Local energies for the spin-1/2 XXZ model on a graph of seven sites and eleven bonds

The bonds ⟨ij⟩ are 1–2, 1–3, 2–3, 2–4, 3–4, 3–5, 3–6, 3–7, 4–7, 5–6, 6–7. H = Σ J [Δ SᵢᶻSⱼᶻ − SᵢˣSⱼˣ − SᵢʸSⱼʸ], in the sector whose total Sᶻ is N below its maximum. Enclose the lowest eigenvalue E₀ for
  (a) N = 2; J = 4; Δ = 1
  (b) N = 2; J = 16 on 3–4, 3–7, 4 on 2–4, 4–7, 6–7 and 8 elsewhere; Δ = 2

Bounds are rounded outwards (lower ones down, upper ones up). Percentages come from the rounded numbers as printed.

(a) No off-diagonal element is positive, so by Perron–Frobenius some ground state is nonnegative and has every symmetry. Up to the site permutation (1 5)(2 6)(4 7), the amplitudes (with their weights) are ψ₁ on ↓↓↑↑↑↑↑ (2), ψ₂ on ↓↑↓↑↑↑↑ (2), ψ₃ on ↓↑↑↓↑↑↑ (2), ψ₄ on ↓↑↑↑↓↑↑ (1), ψ₅ on ↓↑↑↑↑↓↑ (2), ψ₆ on ↓↑↑↑↑↑↓ (2), ψ₇ on ↑↓↓↑↑↑↑ (2), ψ₈ on ↑↓↑↓↑↑↑ (2), ψ₉ on ↑↓↑↑↑↓↑ (1), ψ₁₀ on ↑↓↑↑↑↑↓ (2), ψ₁₁ on ↑↑↓↓↑↑↑ (2), ψ₁₂ on ↑↑↑↓↑↑↓ (1). The weight w counts the configurations that share an amplitude. H is symmetric for the squared norm Σ wψ², and ⟨H⟩ = Σ wψ(Hψ)/Σ wψ². On the amplitudes, H acts as
  (Hψ)₁ = 5ψ₁ − 2ψ₂ − 2ψ₃ − 2ψ₇
  (Hψ)₂ = −2ψ₁ − ψ₂ − 2ψ₃ − 2ψ₄ − 2ψ₅ − 2ψ₆ − 2ψ₇
  (Hψ)₃ = −2ψ₁ − 2ψ₂ + ψ₃ − 2ψ₆ − 2ψ₈ − 2ψ₁₁
  (Hψ)₄ = −4ψ₂ + 3ψ₄ − 4ψ₅
  (Hψ)₅ = −2ψ₂ − 2ψ₄ + ψ₅ − 2ψ₆ − 2ψ₇ − 2ψ₉
  (Hψ)₆ = −2ψ₂ − 2ψ₃ − 2ψ₅ + ψ₆ − 2ψ₁₀ − 2ψ₁₁
  (Hψ)₇ = −2ψ₁ − 2ψ₂ − 2ψ₅ − 3ψ₇ − 2ψ₈ − 2ψ₉ − 2ψ₁₀ − 2ψ₁₁
  (Hψ)₈ = −2ψ₃ − 2ψ₇ + 3ψ₈ − 2ψ₁₀ − 2ψ₁₁
  (Hψ)₉ = −4ψ₅ − 4ψ₇ − ψ₉ − 4ψ₁₀
  (Hψ)₁₀ = −2ψ₆ − 2ψ₇ − 2ψ₈ − 2ψ₉ − ψ₁₀ − 2ψ₁₁ − 2ψ₁₂
  (Hψ)₁₁ = −2ψ₃ − 2ψ₆ − 2ψ₇ − 2ψ₈ − 2ψ₁₀ − 5ψ₁₁ − 2ψ₁₂
  (Hψ)₁₂ = −4ψ₁₀ − 4ψ₁₁ + 3ψ₁₂
The row sums are −1, −13, −9, −5, −9, −9, −17, −5, −13, −13, −17, −5, so E₀ ≥ −17 (Gershgorin).

For any positive ψ, the lowest level is a weighted average of the entry-by-entry ratios Hψ/ψ, as the overlap of ψ with that nonnegative ground state shows. So the least ratio is a lower bound (Barta), while ⟨H⟩ is an upper bound. ψ = (1, 2, 2, 1, 2, 2, 4, 2, 3, 3, 4, 2) gives Hψ = (−11, −26, −20, −13, −22, −24, −46, −20, −39, −37, −50, −22), with ratios of about −11, −13, −10, −13, −11, −12, −11.5, −10, −13, −12.33, −12.5, −11. The least gives E₀ ≥ −13, and ⟨H⟩ = (−22 − 104 − 80 − 13 − 88 − 96 − 368 − 80 − 117 − 222 − 400 − 44)/(2 + 8 + 8 + 1 + 8 + 8 + 32 + 8 + 9 + 18 + 32 + 4) = −817/69 ≤ −11.8405.

ψ = (4, 9, 7, 5, 9, 9, 16, 7, 14, 13, 17, 8) gives Hψ = (−44, −109, −85, −57, −97, −101, −194, −85, −166, −155, −205, −96), with ratios of about −11, −12.11, −12.14, −11.4, −10.78, −11.22, −12.125, −12.14, −11.86, −11.92, −12.06, −12. The least gives E₀ ≥ −85/7 ≥ −12.1429, and ⟨H⟩ = (−352 − 1962 − 1190 − 285 − 1746 − 1818 − 6208 − 1190 − 2324 − 4030 − 6970 − 768)/(32 + 162 + 98 + 25 + 162 + 162 + 512 + 98 + 196 + 338 + 578 + 64) ≤ −11.8842.

Hence −12.1429 ≤ E₀ ≤ −11.8842, a gap of 2.9% of the trial energy's depth below the best unsymmetrized configuration (at −3). Numerically (uncertified) E₀ ≈ −11.8983, so the lower bound has 95% of the slack.

(b) Now
  (Hψ)₁ = 26ψ₁ − 4ψ₂ − 2ψ₃ − 4ψ₇
  (Hψ)₂ = −4ψ₁ − 18ψ₂ − 8ψ₃ − 4ψ₄ − 4ψ₅ − 8ψ₆ − 4ψ₇
  (Hψ)₃ = −2ψ₁ − 8ψ₂ + 6ψ₃ − 2ψ₆ − 4ψ₈ − 4ψ₁₁
  (Hψ)₄ = −8ψ₂ + 14ψ₄ − 8ψ₅
  (Hψ)₅ = −4ψ₂ − 4ψ₄ + 10ψ₅ − 2ψ₆ − 4ψ₇ − 4ψ₉
  (Hψ)₆ = −8ψ₂ − 2ψ₃ − 2ψ₅ + 6ψ₆ − 4ψ₁₀ − 4ψ₁₁
  (Hψ)₇ = −4ψ₁ − 4ψ₂ − 4ψ₅ − 22ψ₇ − 8ψ₈ − 4ψ₉ − 8ψ₁₀ − 2ψ₁₁
  (Hψ)₈ = −4ψ₃ − 8ψ₇ + 10ψ₈ − 2ψ₁₀ − 4ψ₁₁
  (Hψ)₉ = −8ψ₅ − 8ψ₇ + 6ψ₉ − 4ψ₁₀
  (Hψ)₁₀ = −4ψ₆ − 8ψ₇ − 2ψ₈ − 2ψ₉ + 2ψ₁₀ − 4ψ₁₁ − 2ψ₁₂
  (Hψ)₁₁ = −4ψ₃ − 4ψ₆ − 2ψ₇ − 4ψ₈ − 4ψ₁₀ − 12ψ₁₁ − 8ψ₁₂
  (Hψ)₁₂ = −4ψ₁₀ − 16ψ₁₁ + 6ψ₁₂
The row sums are 16, −50, −14, −2, −8, −14, −56, −8, −14, −20, −38, −14, so E₀ ≥ −56.

ψ = (1, 4, 2, 1, 2, 2, 6, 2, 2, 3, 3, 2) gives Hψ = (−18, −144, −46, −34, −36, −52, −214, −54, −64, −74, −100, −48), with ratios of about −18, −36, −23, −34, −18, −26, −35.67, −27, −32, −24.67, −33.33, −24. The least gives E₀ ≥ −36, and ⟨H⟩ = (−36 − 1152 − 184 − 34 − 144 − 208 − 2568 − 216 − 128 − 444 − 600 − 96)/(2 + 32 + 8 + 1 + 8 + 8 + 72 + 8 + 4 + 18 + 18 + 4) = −5810/183 ≤ −31.7486.

ψ = (3, 13, 5, 3, 4, 5, 19, 5, 6, 7, 8, 4) gives Hψ = (−60, −430, −142, −94, −134, −152, −634, −168, −176, −220, −254, −132), with ratios of about −20, −33.08, −28.4, −31.33, −33.5, −30.4, −33.37, −33.6, −29.33, −31.43, −31.75, −33. The least gives E₀ ≥ −168/5 = −33.6, and ⟨H⟩ = (−360 − 11180 − 1420 − 282 − 1072 − 1520 − 24092 − 1680 − 1056 − 3080 − 4064 − 528)/(18 + 338 + 50 + 9 + 32 + 50 + 722 + 50 + 36 + 98 + 128 + 16) ≤ −32.5365.

Hence −33.6 ≤ E₀ ≤ −32.5365, a gap of 10% of the trial energy's depth below the best unsymmetrized configuration (at −22). Numerically E₀ ≈ −32.6182, so the lower bound has 92% of the slack.